Which solvable potential comes closest to a sum of two powers?

In the continuum in three dimensions, H = −∇² + V(r) (ħ = 1, mass ½), with V(r) = r^(3/2) + 0.2r. With n radial nodes, bound the levels (n = 0, ℓ = 0), (n = 0, ℓ = 1), (n = 0, ℓ = 2) and (n = 1, ℓ = 1) by pointwise comparison with solvable potentials. Errors, in brackets, are relative to the kinetic energy.

Bounds are rounded outwards (lower ones down, upper ones up). Errors and the gap come from the printed numbers.

Let U be V plus the centrifugal term. If U − W ≥ c everywhere, min–max puts each level above c plus W's level, and U − W ≤ c puts it below. Each c is proved in interval arithmetic, for rounded parameters. Only some of the forms tried are listed. On each side the last is the best, leaving aside any that barely improves on a simpler one. Errors are measured from the middle of the node count's interval.

For n = 0, ℓ = 0, U = r^(3/2) + 0.2r, and a validated node count gives 2.9599 < E < 2.9600, with a kinetic energy near 1.23.
- The Coulomb form, W = s(s − 1)/r² − b/r, has the level −b²/(2n + 2s)². With s = 1 and b = 1.9: W = −1.9/r and U − W ≥ 3.095, tightest at r ≈ 1.0. Adding −(1.9/2)² ≈ −0.903 gives E ≥ 2.19 (63%).
- The Pöschl–Teller form, W = α²s(s − 1)/sinh²(αr) − α²b(b + 1) sech²(αr), has the level −α²(b − s − 2n)² if b > s + 2n. With α = 0.33, s = 0.97 and b = 8.41: W = −0.00316899/sinh²(0.33r) − 8.61813909 sech²(0.33r) and U − W ≥ 8.9531, tightest at r ≈ 0.57 and 1.7. Adding −(0.33·7.44)² ≈ −6.0280 gives E ≥ 2.925 (2.8%).
- From below, the search found no gain from moving s away from 1 in the Coulomb form.
- The oscillator form, W = s(s − 1)/r² + b²r², has the level b(4n + 2s + 1). With s = 1 and b = 0.855: W = 0.731025r² and U − W ≤ 0.507, tightest at r ≈ 1.3. Adding 0.855·3 ≈ 2.565 gives E ≤ 3.08 (9.8%).
- From above, the search found no gain from moving s away from 1 in the oscillator form.
The gap is 13%. This is how far the two best curves lie from U:
r | 0.33 | 0.68 | 1.2 | 1.8 | 2.5
probability inside r | 2% | 15% | 51% | 85% | 98%
Pöschl–Teller, below | 0.085 | 0.004 | 0.017 | 0.002 | 0.163
oscillator, above | 0.331 | 0.148 | 0.005 | 0.101 | 0.623

For n = 0, ℓ = 1, U = r^(3/2) + 0.2r + 2/r², and a validated node count gives 4.5978 < E < 4.5979, with a kinetic energy near 1.92.
- Coulomb, with s = 2 and b = 5.13: W = 2/r² − 5.13/r and U − W ≥ 5.548, tightest at r ≈ 1.6. Adding −(5.13/4)² ≈ −1.645 gives E ≥ 3.90 (36%).
- Pöschl–Teller, with α = 0.23, s = 1.94 and b = 15.9: W = 0.09646844/sinh²(0.23r) − 14.214759 sech²(0.23r) and U − W ≥ 14.8871, tightest at r ≈ 2.2. Adding −(0.23·13.96)² ≈ −10.3092 gives E ≥ 4.577 (1.1%).
- Oscillator, with s = 2 and b = 0.788: W = 2/r² + 0.620944r² and U − W ≤ 0.764, tightest at r ≈ 1.8. Adding 0.788·5 ≈ 3.940 gives E ≤ 4.71 (5.8%).
- The trigonometric Rosen–Morse form, W = s(s − 1)α²/sin²(αr) − bα cot(αr), has the level −b²/(2n + 2s)² + α²(n + s)² inside a wall at π/α. With α = 0.67, s = 2.6 and b = 4.96: W = 1.867424/sin²(0.67r) − 3.3232 cot(0.67r) and U − W ≤ 2.5563, tightest at r ≈ 1.1 and 2.3. Adding 1.742² − (4.96/5.2)² ≈ 2.12474 gives E ≤ 4.682 (4.4%).

For n = 0, ℓ = 2, U = r^(3/2) + 0.2r + 6/r², and a validated node count gives 6.1311 < E < 6.1312, with a kinetic energy near 2.57.
- Coulomb, with s = 3 and b = 9.13: W = 6/r² − 9.13/r and U − W ≥ 7.793, tightest at r ≈ 2.0. Adding −(9.13/6)² ≈ −2.315 gives E ≥ 5.47 (26%).
- Pöschl–Teller, with α = 0.17, s = 2.9 and b = 27.1: W = 0.159239/sinh²(0.17r) − 22.007639 sech²(0.17r) and U − W ≥ 23.0436, tightest at r ≈ 1.5. Adding −(0.17·24.2)² ≈ −16.9250 gives E ≥ 6.118 (0.51%).
- Oscillator, with s = 3 and b = 0.746: W = 6/r² + 0.556516r² and U − W ≤ 1.011, tightest at r ≈ 2.2. Adding 0.746·7 ≈ 5.222 gives E ≤ 6.24 (4.2%).
- Trigonometric Rosen–Morse, with α = 0.53, s = 3.87 and b = 8.84: W = 3.11992821/sin²(0.53r) − 4.6852 cot(0.53r) and U − W ≤ 3.2781, tightest at r ≈ 1.5 and 2.7. Adding 2.0511² − (8.84/7.74)² ≈ 2.9026 gives E ≤ 6.181 (1.9%).

For n = 1, ℓ = 1, U = r^(3/2) + 0.2r + 2/r², and a validated node count gives 7.4414 < E < 7.4415, with a kinetic energy near 3.12.
- Coulomb, with s = 2 and b = 9.08: W = 2/r² − 9.08/r and U − W ≥ 7.767, tightest at r ≈ 2.0. Adding −(9.08/6)² ≈ −2.290 gives E ≥ 5.47 (63%).
- Pöschl–Teller, with α = 0.19, s = 1.95 and b = 22.7: W = 0.06687525/sinh²(0.19r) − 19.421439 sech²(0.19r) and U − W ≥ 20.0965, tightest at r ≈ 3.0. Adding −(0.19·18.75)² ≈ −12.6914 gives E ≥ 7.405 (1.2%).
- Oscillator, with s = 2 and b = 0.718: W = 2/r² + 0.515524r² and U − W ≤ 1.231, tightest at r ≈ 2.5. Adding 0.718·9 ≈ 6.462 gives E ≤ 7.70 (8.3%).
- Trigonometric Rosen–Morse, with α = 0.56, s = 2.83 and b = 7.27: W = 1.62410304/sin²(0.56r) − 4.0712 cot(0.56r) and U − W ≤ 3.94, tightest at r ≈ 0.98 and 3.1. Adding 2.1448² − (7.27/7.66)² ≈ 3.699 gives E ≤ 7.64 (6.4%).

By these comparisons, the step from (n = 0, ℓ = 2) up to (n = 1, ℓ = 1) is between 1.22 and 1.53, which proves their order.